Local-energy lower bounds in the S sector of charges −1, −1, +3 with masses 6, 1, 6

Particles 1, 2 and 3 have charges −1, −1, +3 and masses 6, 1, 6, and move in continuous space. With ħ = 1,
H = p₁²/12 + p₂²/2 + p₃²/12 − 3/r₁ − 3/r₂ + 1/r₁₂,
where r₁ and r₂ are measured from particle 3 and p₃ = −p₁ − p₂.
The S sector has L = 0 and even parity. Its continuum starts at E∞ = −13.5, the 1s energy of the pair (1, 3), whose reduced mass is 3. Bound the bottom E₁ of its spectrum from below without knowing any higher level, with gaps relative to the binding energy B = E∞ − E₁.

Bounds and the final range are rounded outwards (lower ends down, upper ends up). Gaps come from the printed numbers.

Barta's inequality. Take φ = exp(−S), which needn't be normalizable. Writing ψ = φf gives ⟨H⟩ = ∫ |φ|² Σᵢ|∇ᵢf|²/(2mᵢ) + ⟨Hφ/φ⟩, so E₁ is at least the infimum of the local energy Hφ/φ = V + Σᵢ(ΔᵢS − |∇ᵢS|²)/(2mᵢ). The poles of the potential V cancel if S's slope in each distance is exactly that pair's reduced mass times its attraction, here 3 × 3, (6/7) × 3 and −(6/7) × 1. That gives S₀ = 9r₁ + (18/7)r₂ − (6/7)r₁₂ and, with θᵢ the angle at particle i,
Hφ/φ = −249/14 + (9/7) cos θ₁ + (108/49) cos θ₂ − (27/7) cos θ₃.
This is least on a straight line, since a stationary triangle would need all three cosines' coefficients to share a strict sign. With particle 1, 2 or 3 in the middle it is −2031/98, −2211/98 or −1023/98, so E₁ ≥ −2211/98. Dropping the repulsion and p₃² gives −31.5, which is worse. From above, 140 Hylleraas terms give E₁ ≤ −15.3837, which sets the scale B ≈ 1.884.

Cubic corrections. Take S = S₀ + P/(ℓ² + r₁² + r₂²) with ℓ = 0.5, where the cubic P leaves those slopes unchanged wherever two particles meet. Hφ/φ is concave in P, so the best P solves a convex problem. Its terms were dropped one at a time, always the one least missed on a sample of triangles. The table admits them in the reverse order, and gives the best bound so far:
term added | E₁ ≥ | gap/B
r₁₂² | −2211/98 | 3.8
r₁³ | −22.55 | 3.8
r₂³ | −20.03 | 2.5
r₂(r₁² − r₁₂²) | −18.07 | 1.4
r₁(r₂² − r₁₂²) | −17.89 | 1.3
[r₁r₂(r₁ + r₂ − r₁₂) + r₁₂(r₁² + r₂²)/2] | −17.87 | 1.3
r₁₂³ | −17.09 | 0.91
r₁² | −17.06 | 0.89
r₂² | −16.92 | 0.82
r₁₂(r₁² − r₂²) | −16.92 | 0.82
With all the terms, ℓ = 0.08 gives −17.85, ℓ = 0.2 gives −17.33 and ℓ = 1 gives −17.

Certificates. Clearing denominators turns Hφ/φ − E into a polynomial of degree 11, and its Bernstein coefficients are checked to be nonnegative on boxes of size and shape that cover all triangles, however large. With P's coefficients rounded, which can cost a little,
P = 0.53r₁₂² − 1.9r₁³ − 1.5r₂³ proves E₁ ≥ −20.05;
P = 0.47r₁₂² − 1.7r₁³ − 0.87r₂³ − 0.69r₂(r₁² − r₁₂²) proves E₁ ≥ −18.1;
P = 0.145r₁² + 0.445r₁₂² − 2.59r₁³ − 1.55r₂³ − 0.762r₁₂³ − 0.931r₁(r₂² − r₁₂²) − 1.43r₂(r₁² − r₁₂²) + 1.41[r₁r₂(r₁ + r₂ − r₁₂) + r₁₂(r₁² + r₂²)/2] proves E₁ ≥ −17.06. On a few triangles, the local energy of S₀ compares as follows with that for the last P, whose three parts use the unrounded slopes:
r₁, r₂, r₁₂ | Hφ/φ for S₀ | S's three slopes | V | terms linear in S | quadratic term | Hφ/φ
0.2, 0.4, 0.2 | −20.7 | 8.66, 1.54, 0.0718 | −17.5 | 19.4 | −16.1 | −14.2
0.2, 0.4, 0.4 | −16.5 | 8.57, 1.62, 0.532 | −20.0 | 19.0 | −15.5 | −16.5
0.2, 0.4, 0.6 | −10.4 | 8.60, 1.87, 0.585 | −20.83 | 18.40 | −13.83 | −16.26
0.4, 0.2, 0.2 | −22.6 | 7.15, 2.53, −0.0169 | −17.5 | 20.9 | −15.3 | −11.9
0.4, 0.6, 0.8 | −14.0 | 7.83, 1.58, 0.761 | −11.3 | 8.4 | −13.2 | −16.1
0.4, 2, 2 | −15.9 | 8.97, 0.756, 0.814 | −8.5 | 8.2 | −15.0 | −15.3
0.6, 0.8, 1 | −15.3 | 7.43, 1.62, 0.773 | −7.8 | 5.7 | −12.7 | −14.8
1, 0.4, 0.8 | −19.8 | 6.07, 3.04, 0.496 | −9.25 | 11.44 | −13.66 | −11.47

What holds the cubic bound down at ℓ = 0.5. The dual optimum (uncertified) is a distribution over the triangles where Hφ/φ is least. Each row merges nearby triangles and shows the heaviest:
weight | r₁, r₂, r₁₂
55% | 0.208, 0.525, 0.614
18% | ≈ 0, 0.382, 0.382 (flat)
17% | infinitely large, as 1.00 : 0.88 : 0.12 (flat)
5% | 0.238, ≈ 0, 0.238 (flat)
5% | 0.153, 0.153, ≈ 0 (flat)
< 1% | all others

Higher degrees. Take S = S₀ + P/(ℓ² + r₁² + r₂²)ⁿ, with P of degree 2n + 1 and ℓ from a coarse scan:
n | coefficients | ℓ | E₁ ≥ | gap/B | seconds
1 | 10 | 0.5 | −16.92 | 0.82 | 0.8
2 | 40 | 0.3 | −15.513 | 0.069 | 7
3 | 98 | 0.2 | −15.4051 | 0.011 | 60
So −15.4051 ≤ E₁ ≤ −15.3837. The binding energy lies between 1.8837 and 1.9051.